Weighted clusters for the spin-1/2 Heisenberg model on an eight-coordinated cubic net

Spins 1/2 sit on an infinite eight-coordinated cubic net. Its 3D cell has six sites (A1 to A6), and A2(0,−1,0) is A2 shifted by (0,−1,0) cells. Each cell's 24 bonds are equivalent, with J = 1: A1–A2, A1–A2(0,−1,0), A1–A3(0,0,−1), A1–A3(1,0,−1), A1–A4, A1–A4(−1,0,0), A1–A5, A1–A5(0,1,0), A2–A3, A2–A3(0,0,−1), A2–A4(−1,1,0), A2–A4(−1,1,1), A2–A6, A2–A6(0,1,0), A3–A5(−1,1,0), A3–A5(−1,1,1), A3–A6, A3–A6(−1,0,0), A4–A5, A4–A5(0,0,−1), A4–A6(0,0,−1), A4–A6(1,0,−1), A5–A6, A5–A6(0,−1,0).
H = Σ J Sᵢ·Sⱼ counts each bond once, with ħ = 1. Bound the ground-state energy per site, e.

Bounds are rounded outwards (lower ones down, upper ones up), and a tiny safety margin can shift even round values. Unless stated otherwise, gaps and percentages come from the printed numbers.

Let c be the mean of ⟨S·S⟩ over the bonds. Then e = 4c. Adding angular momenta shows 3c ≥ −3/4 on a triangle (A1, A2, A3(0,0,−1)). Multiplying by 4/3 gives e ≥ −1.0000.

Any state bounds e from above. These repeat a unit along the given cell vectors, perhaps with commuting or disjoint gates on top, so that interval arithmetic can evaluate them on the infinite lattice.
optimized unit | repeated by | e ≤
six unentangled spins | (1,0,0) (0,1,0) (0,0,1) | −0.5 + 10⁻⁶
six spins with 24 commuting gates exp(−iθSᶻSᶻ), one a bond, in local axes | (1,0,0) (0,1,0) (0,0,1) | −0.6320
one 12-site cluster | (1,1,0) (1,0,1) (0,1,1) | −0.5765
one 16-site and one 8-site cluster joined by six 4-site gates | (1,1,−2) (1,0,1) (0,1,1) | −0.6151

For Anderson's cluster bound, spread one cell's total coupling, 24 for c, over the matching terms in a cluster, to make an operator W. Averaged over its symmetry copies, ⟨W⟩ = 6e in the ground state, so e ≥ λ/6 for its lowest eigenvalue λ. The weights can be tuned, and other terms added with weights that cancel over equivalent places, since neither changes that average. These are six of 50 clusters tried with tuned weights, each the best trade-off of bound and simplicity in its size range, except IV, picked as a weaker contrast:
I, a triangle with two of its 18 neighbours: A1, A2, A3(0,0,−1), A6(0,1,0), A4(−1,1,1)
II, A1 with six of its eight neighbours and one further site: A1, A2(0,−1,0), A4(−1,0,0), A2, A3(0,0,−1), A3(1,0,−1), A5(0,1,0), A6(0,0,−1)
III, A1 with its eight neighbours and one further site: A1, A2(0,−1,0), A4(−1,0,0), A2, A3(0,0,−1), A3(1,0,−1), A5(0,1,0), A6(0,0,−1), A4, A5
IV, a square with eight of its 16 neighbours: A1, A2, A6, A5(0,1,0), A3, A3(1,0,0), A3(0,0,−1), A3(1,0,−1), A5, A1(0,1,0), A2(0,−1,0), A6(0,1,0)
V, A1 with its eight neighbours and four further sites: A1, A2, A4, A5, A2(0,−1,0), A3(0,0,−1), A4(−1,0,0), A5(0,1,0), A3(1,0,−1), A1(1,0,0), A1(−1,0,0), A1(0,1,0), A1(0,−1,0)
VI, a square with ten of its 18 neighbours and two further sites: A1, A2, A6, A5, A2(0,−1,0), A5(0,1,0), A3, A4, A3(0,0,−1), A4(0,0,1), A1(0,0,1), A6(0,0,−1), A3(1,0,0), A4(−1,0,0), A3(1,0,−1), A4(−1,0,1)

The table has certified lower bounds on e, with the number of free weights in brackets. The gap is from a row's best bound to the best trial state's energy, relative to that energy's magnitude, 0.6320.
cluster | sites | bonds | equal weights | tuned weights | added pair terms | added four-site terms | gap | seconds
I | 5 | 6 | −1.0001 | −1.0001 (1) | none free | none free | 58% | <0.1
II | 8 | 12 | −1.1157 | −0.8667 (11) | −0.8667 (22) | −0.8601 (127) | 36% | 0.3
III | 10 | 16 | −1.0583 | −0.8001 (3) | −0.8001 (9) | −0.7953 (67) | 26% | 1
IV | 12 | 20 | −1.0899 | −0.8868 (2) | −0.8753 (5) | −0.8669 (16) | 37% | 0.9
V | 13 | 20 | −1.2220 | −0.8001 (2) | −0.8001 (4) | −0.7988 (10) | 26% | 1
VI | 16 | 32 | −0.9909 | −0.7901 (3) | −0.7892 (12) | not run | 25% | 10
On VI, tuned weights close 56% of the gap from −0.9909 and added pair terms 0.25%. The 10 sites of III beat the 12 of IV by 0.0716.

Number the sites of VI from 1 to 16. Each row's terms share its weight evenly.
for | terms | equal weight | mean in a ground state of that W | tuned weight
c | 1–2, 1–4, 1–5, 1–6, 2–3, 3–4, 3–5, 3–6 | 6 | 0.021 | 9.7
c | 1–8, 1–9, 1–14, 1–15, 3–7, 3–10, 3–13, 3–16 | 6 | −0.304 | 9.3
c | 2–7, 2–9, 4–8, 4–10, 5–14, 5–16, 6–13, 6–15 | 6 | −0.363 | 5
c | 7–11, 8–12, 9–12, 10–11, 11–13, 11–16, 12–14, 12–15 | 6 | −0.344 | 0
Equal weights let c be −0.363 on 2–7 but 0.021 on the equivalent 1–2. Tuning gives these two terms the weights 0.63 and 1.2, and both means become −0.198 in a mixture of the tuned W's lowest states. For total Sᶻ = 2, 3, 4, 5, 6, W's lowest levels are −4.7419, −4.7419, −4.7419, −4.7250, −4.6897, and no other sector goes below the least of them. With these rounded weights, interval Cholesky factorization proves W ≥ −4.7419, so e ≥ −0.7904. The table's −0.7901 comes from a separate certificate, with the weights tuned to seven decimals.

That optimum still tells apart operators that the lattice makes equivalent. Added terms equalize the sets (a) and (b) in turn, each the best of up to four tried, using six of the nine further free weights.
set | added terms | mean just before its turn | weight
(a) | S·S on 1–7, 1–10, 1–13, 1–16, 3–8, 3–9, 3–14, 3–15 | −0.078 | −0.08
(a) | S·S on 2–11, 2–12, 4–11, 4–12, 5–11, 5–12, 6–11, 6–12 | −0.077 | −0.08
(a) | S·S on 2–13, 2–15, 4–14, 4–16, 5–8, 5–10, 6–7, 6–9 | 0.021 | 0.09
(a) | S·S on 2–14, 2–16, 4–13, 4–15, 5–7, 5–9, 6–8, 6–10 | 0.021 | 0.07
(b) | S·S on 1–3 | 0.131 | −0.08
(b) | S·S on 1–12, 3–11 | 0.130 | −0.06
(b) | S·S on 2–6, 4–5 | 0.143 | 0.08
(b) | S·S on 7–16, 8–15, 9–14, 10–13 | 0.143 | 0.06
The four earlier weights are now 9.68, 9.34, 4.99, −0.01. With this rounding, W ≥ −4.7366, so e ≥ −0.7895, a gain of 0.0009. With unrounded weights, the two steps bring 73% and 27% of the gain. The table's −0.7892 comes from a separate certificate, with all twelve free weights tuned to seven decimals.

The best lower bound is the table's entry for VI with added pair terms, whose certificate isn't printed. So −0.7892 ≤ e ≤ −0.6320, which is 0.1320 to 0.2892 below the unentangled state's −0.5. Diagonalizing 18 sites with periods (1,1,−1) (1,0,1) (0,1,1) gives an uncertified −0.7162.